Casimir bounds for Cr₁₂ as a polyhedron of 1 triangle, 6 quadrilaterals, 1 pentagon and 1 hexagon

All 12 sites are Cr³⁺ (s = 3/2). H = Σ J Sᵢ·Sⱼ over 19 bonds (model values, cm⁻¹):
J = 16 on 1–2, 1–4, 1–9, 4–5, 5–11, 9–10, 10–11, 11–12
J = 10 on 3–7, 6–7, 7–8
J = 4 on 2–3, 2–8, 3–4, 5–6, 6–12, 8–9, 8–10, 8–12
Bound E₀, the lowest of its 1.7×10⁷ energies, by splitting H into solvable pieces.

Bounds are rounded outwards (lower ones down, upper ones up). Gaps, the slack and its shares come from the printed numbers.

If H is a sum of pieces, E₀ is at least the sum of their lowest eigenvalues. S(A) sums the spins on the sites A, so S(A)² = Σ s(s+1) + 2Σ Sᵢ·Sⱼ. Two such spins of sizes a and b, coupled to c (written a ⊗ b → c), have S(A)·S(B) = [c(c+1) − a(a+1) − b(b+1)]/2. Images are under (1 11)(2 12)(3 6)(4 5)(9 10).

Minimizing each bond, E₀ ≥ −8×16×(3/2)×(3/2 + 1) − 8×4×(3/2)×(3/2 + 1) − 3×10×(3/2)×(3/2 + 1) = −712.5. That would need S₈·S(2,7,9,10,12) = −5×3.75 = −18.75, below its minimum −12.75.

A star is a site with some of its neighbours. A linear program shares the couplings among stars:
  12 S₁·S(2,4,9) ≥ −12×(3/2)×(9/2 + 1) = −99; likewise S₁₁·S(5,10,12)
  4 S₂·S(1,3,8) ≥ −4×(3/2)×(9/2 + 1) = −33; likewise S₁₂·S(6,8,11)
  4 S₄·S(1,3,5) ≥ −4×(3/2)×(9/2 + 1) = −33; likewise S₅·S(4,6,11)
  10 S₇·S(3,6,8) ≥ −10×(3/2)×(9/2 + 1) = −82.5
  4 S₉·S(1,8,10) ≥ −4×(3/2)×(9/2 + 1) = −33; likewise S₁₀·S(8,9,11)
  8 S₄·S₅ ≥ −8×(3/2)×(3/2 + 1) = −30
  8 S₉·S₁₀ ≥ −8×(3/2)×(3/2 + 1) = −30
Pairs in several pieces get their full J: 12 + 4 = 16 on 1–2, 1–4, 1–9; 8 + 2×4 = 16 on 4–5, 9–10 (and pairs equivalent by symmetry). So E₀ ≥ −2×99 − 2×33 − 2×33 − 82.5 − 2×33 − 30 − 30 = −538.5. No weights do better: ⟨Sᵢ·Sⱼ⟩ = −3.75 on 1–2, 4–5, 7–8, 9–10, 11–12; −2.25 on 1–4, 1–9, 2–3, 2–8, 3–4, 3–7, 5–6, 5–11, 6–7, 6–12, 8–9, 8–10, 8–12, 10–11 obeys all such inequalities at this energy. But it makes S(8,9,10)² = 11.25 + 2×(−2×2.25 − 3.75) = −5.25, below its minimum 0.75.

Adding triangles:
  12 S₁·S(2,4,9) ≥ −12×(3/2)×(9/2 + 1) = −99; likewise S₁₁·S(5,10,12)
  4 S₂·S(1,3,8) ≥ −4×(3/2)×(9/2 + 1) = −33; likewise S₁₂·S(6,8,11)
  4 S₄·S(1,3,5) ≥ −4×(3/2)×(9/2 + 1) = −33; likewise S₅·S(4,6,11)
  10 S₇·S(3,6,8) ≥ −10×(3/2)×(9/2 + 1) = −82.5
  2 S(8,9,10)² ≥ 2×(1/2)×(3/2) = 1.5
  4 S₉·S(1,10) ≥ −4×(3/2)×(3 + 1) = −24; likewise S₁₀·S(9,11)
  8 S₄·S₅ ≥ −8×(3/2)×(3/2 + 1) = −30
  4 S₉·S₁₀ ≥ −4×(3/2)×(3/2 + 1) = −15
Pairs in several pieces get their full J: 12 + 4 = 16 on 1–2, 1–4, 1–9; 8 + 2×4 = 16 on 4–5; 4×4 = 16 on 9–10 (and pairs equivalent by symmetry). Subtract the squares' s(s+1) terms, 6×3.75 = 22.5. So E₀ ≥ −2×99 − 2×33 − 2×33 − 82.5 + 1.5 − 2×24 − 30 − 15 − 22.5 = −526.5. Bicliques such as S(1,3)·S(2,4) gain nothing.

Any state's mean energy bounds E₀ from above. A collinear state with 2, 4, 7, 9, 11 down frustrates 5–6, 6–12, 8–10, 8–12 and gives −8×36 − 3×22.5 − 4×9 + 4×9 = −355.5. In a coupled state Sᵢ acts as gᵢS(A) (projection theorem), with g = 1 at first. Joining A to B adds the energy K times the product S(A)·S(B), where K = Σ J gᵢgⱼ over the bonds between them:
  Align S(2,4,9) to 9/2: g = 1/3.
  Align S(3,6,8) to 9/2: g = 1/3.
  Align S(5,10,12) to 9/2: g = 1/3.
  S₁ with S(2,4,9), 3/2 ⊗ 9/2 → 3: product (12 − 3.75 − 24.75)/2 = −8.25, K = 3×16×(1/3) = 16, energy −132; g scales by (3.75 − 8.25)/12 = −3/8 and 11/8.
  S(3,6,8) with S₇, 9/2 ⊗ 3/2 → 3: product (12 − 24.75 − 3.75)/2 = −8.25, K = 3×10×(1/3) = 10, energy −82.5; g scales by (24.75 − 8.25)/12 = 11/8 and −3/8.
  S(5,10,12) with S₁₁, 9/2 ⊗ 3/2 → 3: product (12 − 24.75 − 3.75)/2 = −8.25, K = 3×16×(1/3) = 16, energy −132; g scales by (24.75 − 8.25)/12 = 11/8 and −3/8.
  S(1,2,4,9) with S(5,10,11,12), 3 ⊗ 3 → 1: product (2 − 12 − 12)/2 = −11, K = 2×16×(11/24)×(11/24) = 121/18, energy −1331/18; g scales by 1/2 and 1/2.
  S(1,2,4,5,9,10,11,12) with S(3,6,7,8), 1 ⊗ 3 → 2: product (6 − 2 − 12)/2 = −4, K = 8×4×(11/48)×(11/24) = 121/36, energy −121/9.
So E₀ ≤ −2×132 − 82.5 − 1331/18 − 121/9 = −3905/9, with S = 2.

method | certified E₀ | relative gap to −466.42
19 bonds | ≥ −712.50 | 53%
+ 70 stars | ≥ −538.50 | 15%
+ 1 triangle | ≥ −526.50 | 13%
+ 6 bicliques | ≥ −526.50 | 13%
+ mixtures of S(A)², S(B)², S(A)·S(B) on pairs, ≤ 6 connected sites, stars or bicliques (0.6 s) | ≥ −514.39 | 10%
SDP, ⟨O†O⟩ ≥ 0 for O linear in the spins (36 moments, <0.1 s) | ≥ −636.68 | 37%
SDP, O quadratic (1167 moments, 2 s) | ≥ −472.92 | 1.4%
collinear | ≤ −355.50 | 24%
coupled | ≤ −433.88 | 7.0%
matrix-product state (80 multiplets kept, S = 1, 3 s) | ≤ −466.42 | 0

Uncertified ⟨Sᵢ·Sⱼ⟩, averaged over images, in the matrix-product state (coupled state in brackets): −2.71 (−2.75) on 1–2, −2.56 (−2.75) on 1–4, −2.58 (−2.75) on 1–9, −2.41 (−0.42) on 2–3, −1.59 (−0.42) on 2–8, −1.35 (−0.42) on 3–4, −2.50 (−2.75) on 3–7, −2.84 (−2.31) on 4–5, −2.77 (−2.75) on 7–8, −0.40 (−0.42) on 8–9, −2.88 (−2.31) on 9–10. The last split's slack, −466.42 + 526.5 = 60.08, divides among its pieces by how far their means in that state (from unrounded correlations) exceed their minima:
piece | mean | minimum | share with images
4 S₂·S(1,3,8) | −26.8 | −33 | 21%
4 S₄·S(1,3,5) | −27.0 | −33 | 20%
12 S₁·S(2,4,9) | −94.2 | −99 | 16%
8 S₄·S₅ | −22.7 | −30 | 12%
2 S(8,9,10)² | 7.8 | 1.5 | 10%
10 S₇·S(3,6,8) | −77.7 | −82.5 | 8%
4 S₉·S(1,10) | −21.8 | −24 | 7%
4 S₉·S₁₀ | −11.5 | −15 | 6%